Where the heavier nuclei go in HeH₄⁵⁺ as a piece of the simple cubic lattice

Sites 1–5 are fixed at (0,0,1), (0,1,1), (1,1,0), (1,1,1) and (2,1,1), in units of 1.4. Arrangement I has He on 1; II has He on 2; III has He on 3; IV has He on 4; V has He on 5. The other sites hold protons. An electron in ℝ³ has H = −½Δ − Σ Zᵢ/rᵢ in atomic units, Zᵢ being the 5 charges and rᵢ its distances to them. How do I, II, III, IV and V rank by the ground energy E, and by E + U with the nuclear repulsion U?

Bounds are rounded outwards (lower ones down, upper ones up). Differences and the percentage come from the printed bounds.

First, each one's point group, its repulsion, and the upper bound from an atomic orbital exp(−Zᵢrᵢ) on the best site:
I (C₁): U = 5/1.4 + 4/√3.92 + 2/√5.88 + 1/2.8 + 2/√9.8 is in [7.412539, 7.412540]. Site 1 feels the potential 1/1.4 + 1/1.98 + 1/2.42 + 1/3.13 ≈ 1.95, and gives E ≤ −3.94.
II (C₁): U = 6/1.4 + 4/√3.92 + 1/√5.88 + 2/2.8 + 1/√9.8 is in [7.752136, 7.752137]. Site 2 feels the potential 2/1.4 + 1/1.98 + 1/2.8 ≈ 2.29, and gives E ≤ −4.26.
III (C₁): U = 5/1.4 + 5/√3.92 + 2/√5.88 + 1/2.8 + 1/√9.8 is in [7.598177, 7.598178]. Site 3 feels the potential 1/1.4 + 2/1.98 + 1/2.42 ≈ 2.14, and gives E ≤ −4.12.
IV (C₁): U = 7/1.4 + 4/√3.92 + 1/√5.88 + 1/2.8 + 1/√9.8 is in [8.109279, 8.109280]. Site 4 feels the potential 3/1.4 + 1/1.98 ≈ 2.65, and gives E ≤ −4.61.
V (C₁): U = 5/1.4 + 4/√3.92 + 1/√5.88 + 2/2.8 + 2/√9.8 is in [7.357288, 7.357289]. Site 5 feels the potential 1/1.4 + 1/1.98 + 1/2.8 + 1/3.13 ≈ 1.90, and gives E ≤ −3.88.

By Lieb's monotonicity theorem, E can't fall if none of the 10 distances shrinks. No matching of equal nuclei does that for any two of I, II, III, IV and V.

Write E = −k²/2. Relative to −½Δ + k²/2, each k/rᵢ has the eigenvalue 1/n on the nth shell of Sturmians (hydrogen orbitals with exponent k) about its site. Raising these to 1/(N+1) past shell N can only strengthen the attraction, and dropping them only weaken it, so finite matrices enclose E (Birman–Schwinger). The table has these enclosures, and how many of the 10 pairs they order.
N | I | II | III | IV | V | by E | by E+U | time
2 | [−5.61, −2.85] | [−5.65, −3.08] | [−5.61, −2.97] | [−5.69, −3.24] | [−5.61, −2.81] | 0 | 0 | 0.2 s
4 | [−4.39, −3.78] | [−4.62, −4.08] | [−4.49, −4.01] | [−4.82, −4.41] | [−4.37, −3.76] | 2 | 0 | 0.3 s
6 | [−4.20, −4.00] | [−4.48, −4.30] | [−4.36, −4.21] | [−4.73, −4.60] | [−4.17, −3.97] | 8 | 0 | 0.8 s
9 | [−4.143, −4.076] | [−4.432, −4.375] | [−4.318, −4.266] | [−4.694, −4.652] | [−4.111, −4.044] | 9 | 5 | 7.7 s

N = 9 leaves open I/V in E, and I/II, I/III, I/V, II/III, III/V in E + U. The ground state is invariant under its point group, and the same shells give a floor ρ under the second invariant level. So an invariant Gaussian trial function with variance σ² has Temple's E ≥ ⟨H⟩ − σ²/(ρ − ⟨H⟩).
I: 565 functions (20 s) give E ≤ ⟨H⟩ ≤ −4.116085 and σ² ≤ 8.94×10⁻⁵; with ρ = −3.41, E(I) ≥ −4.116085 − 8.94×10⁻⁵/0.706085 ≥ −4.11622.
II: 565 functions (18 s) give E ≤ ⟨H⟩ ≤ −4.410143 and σ² ≤ 0.000116; with ρ = −3.33, E(II) ≥ −4.410143 − 0.000116/1.080143 ≥ −4.41026.
III: 565 functions (16 s) give E ≤ ⟨H⟩ ≤ −4.2974716 and σ² ≤ 9.97×10⁻⁵; with ρ = −3.3, E(III) ≥ −4.2974716 − 9.97×10⁻⁵/0.9974716 ≥ −4.297572.
V: 565 functions (15 s) give E ≤ ⟨H⟩ ≤ −4.084241 and σ² ≤ 9.64×10⁻⁵; with ρ = −3.39, E(V) ≥ −4.084241 − 9.64×10⁻⁵/0.694241 ≥ −4.08438.

With the best bounds above, the differences in E are II − IV in [0.241, 0.284], III − II in [0.11257, 0.11279], I − III in [0.18125, 0.18149] and V − I in [0.03170, 0.03198]. So IV < II < III < I < V. The widest enclosure is 7.4% of the least difference between IV and V, 0.56762. The differences in E + U are I − V in [0.02327, 0.02355], III − I in [0.00415, 0.00439], II − III in [0.04116, 0.04139] and IV − II in [0.073, 0.116]. So V < I < III < II < IV.